Zero-point energy of ClMgBr with the exact kinetic energy

In ClMgBr, let ρ₁ and ρ₂ be the vectors from the central Mg to Cl and Br, in units of 2.178 and 2.328 Å, and θ the angle between them. Put uᵢ = 1/|ρᵢ|, zᵢ = 1 − uᵢ and d = cos θ + 1. With the commonest isotopes and the centre of mass removed, in cm⁻¹,

H = −0.1016∇₁² − 0.03941∇₂² − (0.3849∇₁ + 0.3601∇₂)² + V₁ + V₂ + (0.1016u₁² + 0.03941u₂²)(54300d + 8400d²) + W,
V₁ = 244000z₁² − 225000z₁³ + 3000000z₁⁶,
V₂ = 235000z₂² − 253000z₂³ + 6000000z₂⁶,
W = 13000z₁z₂.

The potential was fitted to B3LYP/def2-TZVPP gradients near equilibrium, except for the sixth powers, which were added to keep each Vᵢ above most of its quadratic term. The rounded numbers define H. Bound the lowest of its levels E₀ ≤ E₁ ≤ … with zero angular momentum. All claims are about this model, not about experiment.

Bounds, including any figure marked "at least", are rounded outwards (lower ones down, upper ones up), and the coefficients of inequalities in the safe direction. Gaps and percentages come from the printed bounds.

Three steps lead to a solvable operator below H. The term with the sum of gradients is the central Mg atom's kinetic energy, which is nonnegative and is dropped. By Sturm's theorem V₁ ≥ 199000z₁² and V₂ ≥ 193000z₂². And completing squares, 13000z₁z₂ ≥ −5170z₁² − 8180z₂².

At zero angular momentum ψ depends only on the lengths ρᵢ and on c = cos θ, and on ρ₁ρ₂ψ each −∇ᵢ² acts as −∂²/∂ρᵢ² + uᵢ²L², with L² = −∂_c(1 − c²)∂_c. What is left therefore separates, since both bonds see the same angular operator L² + 54300d + 8400d². Its lowest levels λ are at least 329.19, 988.21 and 1647.14, as found in Legendre polynomials with the potential among high degrees replaced by its minimum.

Each bond is then a Kratzer problem k(−∂²/∂ρ² + λu²) + Dz², with levels D(1 − g/n²) for g = D/k and n = v + ½ + √(g + λ + ¼), v = 0, 1, …. For Mg–Cl, k = 0.1016 and D = 199000 − 5170 = 193830, so g ≈ 1907780 and the lowest has n − √g ≈ 0.619252 and an energy of at least 173.68. For Mg–Br, k = 0.03941 and D = 193000 − 8180 = 184820, so g ≈ 4689670 and the lowest has n − √g ≈ 0.576062 and an energy of at least 98.28. Adding the two bonds' energies at the same λ, for quanta (v₁, v₂, angular), gives E₀ ≥ 271.96 from (0, 0, 0), E₁ ≥ 364.75 from (0, 0, 1), E₂ ≥ 442.4 from (0, 1, 0) and E₃ ≥ 457.47 from (0, 0, 2) (200 ms).

That bound on E₀ is 245 under the best upper bound below, or 47% of E₀. In the best trial state below (uncertified), the central atom's kinetic energy accounts for 155 of it, the lowered stretching curves for 38 and the cross terms for 4; the other 48 is gained by relaxing the state.

Temple's inequality needs a bound on E₁ above E₀ ≈ 516.5, and 364.75 is below it. Call the separable operator H₀. The levels of H₀ + t(H − H₀) rise with t, so a lower bound at one t holds at all larger t, and for H. If at some t a level's Ritz value is under the known bound on the next, Lehmann's method bounds that level and all lower ones from below. Starting from the separable state (0, 2, 1), with 520 functions (27 s):

t | known | Ritz value of the level beneath, at this t | new bounds
0.04 | E₁₁ ≥ 705.31 | 684.5 | E₁₀ ≥ 684.5, E₇ ≥ 648.3
0.1 | E₇ ≥ 648.3 | 633.3 | E₆ ≥ 633.2
0.12 | E₆ ≥ 633.2 | 624.1 | E₅ ≥ 624.1, E₄ ≥ 621.4
0.26 | E₄ ≥ 621.4 | 614.2 | E₃ ≥ 614.2
0.38 | E₃ ≥ 614.2 | 605.9 | E₂ ≥ 605.8
0.58 | E₂ ≥ 605.8 | 595.9 | E₁ ≥ 595.8

Now take ρ₁^989 exp(−988ρ₁) ρ₂^1180 exp(−1179ρ₂) (1 − cos θ)^148 times a polynomial in ρ₁, ρ₂ and cos θ. All integrals are rational multiples of its norm (3.5 s). The Ritz energy ε is an upper bound, and with E₁ ≥ 595.8 and the variance σ², Temple's lower bound is ε − σ²/(595.8 − ε), provided that the denominator is positive.

degree | functions | ε | σ² | Temple's bound | gap/E₀
0 | 1 | 548.3 | 23990 | 43.2 | 98%
2 | 10 | 519.5 | 3501 | 473.5 | 8.9%
4 | 35 | 516.8 | 453.5 | 511.0 | 1.1%
6 | 84 | 516.54 | 54.56 | 515.84 | 0.14%
8 | 165 | 516.509 | 6.462 | 516.426 | 0.016%
10 | 286 | 516.5061 | 0.7717 | 516.4963 | 0.0019%

So 516.4963 ≤ E₀ ≤ 516.5061 for ClMgBr. The harmonic frequencies of this H are 576.114, 252.143, 103.242 and 103.242, and half their sum, 517.3705, is too high by at least 0.86. The best state has ⟨z₁⟩ = 0.00185, ⟨z₂⟩ = 0.00151 and ⟨d⟩ = 0.0067, uncertified.

Gaps and ratios use the printed bounds unless stated. Intermediate decimals and uncertified values are each rounded from full precision, but the half sum and the gain from relaxing use the printed ones. The final lower bound is the row of degree 10.